Densest packings on the maple-leaf lattice that avoid given separations

The infinite maple-leaf lattice consists of the integer points (x, y) with x + 3y not divisible by 7, with metric R² = x² + xy + y². Each site has an occupation n = 0 or 1. Pairs fall into symmetry classes, and no two particles may form a pair of an excluded class.

class | R² | example | pairs per site
1 | 1 | (1,0) to (2,0) | 1
1′ | 1 | (1,0) to (0,1) | 1
1″ | 1 | (0,1) to (1,1) | 1/2
2 | 3 | (−1,0) to (0,1) | 1
2′ | 3 | (2,0) to (0,1) | 1
2″ | 3 | (1,0) to (0,2) | 1/2
3 | 4 | (1,0) to (3,0) | 1
3′ | 4 | (0,1) to (2,1) | 1

Bound the greatest density θ of this hard-core gas, over all configurations, when the excluded classes are {1, 1′, 1″, 2, 2′}, {1, 1′, 1″, 2, 2′, 2″}, {1, 1′, 1″, 2, 2′, 2″, 3} or {1, 1′, 1″, 2, 2′, 2″, 3, 3′}.

An inequality that holds in every state of a small cluster can be averaged over all the cluster's symmetry images. That makes it a linear constraint on θ = ⟨n⟩ in any configuration, periodic or not. Below, a, b, c, … are the values on a cluster's sites, in order, and brackets give the classes of their pairs.

Excluding {1, 1′, 1″, 2, 2′}.
On the pair a (1,0), b (2,0) [excluded], ⟨(1−a)(1−b)⟩ = 1 − 2θ ≥ 0. Hence θ ≤ 1/2.
On the equilateral triangle a (1,0), b (2,0), c (1,1) [all pairs excluded], only one particle fits, so 1 − 3θ ≥ 0. Hence θ ≤ 1/3.
On the rhombus a (1,0), b (2,0), c (0,1), d (1,1) [all pairs excluded], only one particle fits, so 1 − 4θ ≥ 0. Hence θ ≤ 1/4.
With particles only at (0,−1), (2,−1), (0,1), (2,1), (0,3), (0,5), with periods (6,−2), (2,4) (24-site cell), θ = 1/4 is attained.

Excluding {1, 1′, 1″, 2, 2′, 2″}. The bound θ ≤ 1/4 still holds.
With the same packing, θ = 1/4 is attained.

Excluding {1, 1′, 1″, 2, 2′, 2″, 3}.
On a (0,−2), b (1,−2), c (2,−2), d (−1,−1), e (0,−1), f (1,−1), g (2,−1), k (−2,0), l (−1,0), m (1,0), o (2,0), p (−2,1), r (−1,1), s (0,1), t (1,1), u (−2,2), v (−1,2), w (0,2), add these lines, whose means follow the arrows:
  −(a + b + c + d + g + k + o + p + t + u + v + w) − 2(e + f + l + m + r + s) → −24θ
Over 179 allowed states the least sum is −4, so 1 − 6θ ≥ 0. Hence θ ≤ 1/6.
With particles only where 2x − y ≡ 2 mod 7 (6-site cell), θ = 1/6 is attained.

Excluding {1, 1′, 1″, 2, 2′, 2″, 3, 3′}. The bound θ ≤ 1/6 still holds.
With the same packing, θ = 1/6 is attained.

excluded classes | sites in the largest cluster that the bound uses | upper bound | packing's density | gap relative to that density
{1, 1′, 1″, 2, 2′} | 4 | 1/4 | 1/4 | 0
{1, 1′, 1″, 2, 2′, 2″} | 4 | 1/4 | 1/4 | 0
{1, 1′, 1″, 2, 2′, 2″, 3} | 18 | 1/6 | 1/6 | 0
{1, 1′, 1″, 2, 2′, 2″, 3, 3′} | 18 | 1/6 | 1/6 | 0